A renormalized lower bound for the spin-½ Ising chain with a field along z

Each site n ∈ ℤ has a spin Sₙ of length ½ (ħ = 1), and

H = Σₙ [−SˣₙSˣₙ₊₁ − 0.5 Sᶻₙ].

Bound the ground-state energy per site, e, by consistent marginals that a matrix-product tensor compresses.

Bounds are rounded outwards (lower ones down, upper ones up). Gaps come from the printed numbers.

Take the matrix-product state with A(↑) = [[15, 2], [2, 8]] and A(↓) = [[7, −5], [−5, −5]]. On the entries 11, 12, 22 of a symmetric M, its transfer map M → ΣAMAᵀ is [[274, −10, 29], [−5, 114, 41], [29, 82, 89]], with leading eigenvalue 278.46. Contracting with the fixed point [[0.864, 0.008], [0.008, 0.136]] (shown rounded) on both sides gives ⟨SˣₙSˣₙ₊₁⟩ = 0.1669 and ⟨Sᶻₙ⟩ = 0.3024, so e ≤ −0.3181. Bond dimension χ = 48 gives e ≤ −0.31830. The best product state found has −0.31250, which puts the correlation energy at about 0.00580. Gaps to −0.31830, in brackets below, are fractions of that.

Minimizing the energy over density matrices of a window whose left and right marginals agree gives e ≥ −0.354 on 2 sites (616%), −0.334 on 3 (271%), −0.3267 on 4 (145%), −0.3237 on 5 (93%), −0.3220 on 6 (64%), −0.3210 on 7 (47%) and −0.3204 on 8 (36%), the last in 16 s.

Beyond six sites, keep only ω = (1⊗W⊗1)ρ(1⊗W⊗1)ᵀ, of side 4χ², where W sends the inner spins to the product of their matrices: ↑↑ → [[229, 46], [46, 68]], ↑↓ → [[95, −85], [−26, −50]], ↓↑ → [[95, −26], [−85, −50]], ↓↓ → [[74, −10], [−10, 50]], and so on. If R and L multiply in one more spin's matrix on the right and on the left, the next length's ω′ ⪰ 0 has tr_right ω′ = (1⊗R)ω(1⊗R)ᵀ and tr_left ω′ = (L⊗1)ω(L⊗1)ᵀ. The state is also averaged over the rotation by π about z, which the six-site ρ must respect. The true state meets all these conditions whatever the tensor, so each entry below is a lower bound on e. A column ends when it stalls, closes the gap or reaches a preset length.

sites | side of ρ | the tensor above | a χ = 3 tensor with energy −0.31826 | a χ = 4 tensor with energy −0.31829
8 | 256 | −0.3204 (36%), 0.1 s | −0.3204 (36%), 0.4 s | −0.3204 (36%), 2 s
12 | 4096 | −0.31925 (16%), 0.3 s | −0.31923 (16%), 2 s | −0.31923 (16%), 13 s
16 | 65536 | −0.31888 (10%), 0.4 s | −0.31883 (9.1%), 2 s | −0.31883 (9.1%), 26 s
24 | 2²⁴ | −0.31866 (6.2%), 0.7 s | −0.31854 (4.1%), 3 s | −0.31854 (4.1%), 55 s
32 | 2³² | −0.31860 (5.2%), 1 s | −0.31845 (2.6%), 5 s | not run

Compression leaves a gap of 0.00015 at best in this table, 14 times smaller than the 0.00210 of eight full sites. A random χ = 2 tensor gives −0.3198 (26%) on 12 sites. Altogether −0.31845 ≤ e ≤ −0.31830. The lower bound comes from the table's entry for 32 sites and χ = 3, and the upper from the state with χ = 48, by separate certificates that are not printed.

uncertified mean | optimum on 32 sites, χ = 3 | a trial state of large χ
SˣₙSˣₙ₊₁ | 0.1592 | 0.1592
Sᶻₙ | 0.3185 | 0.3181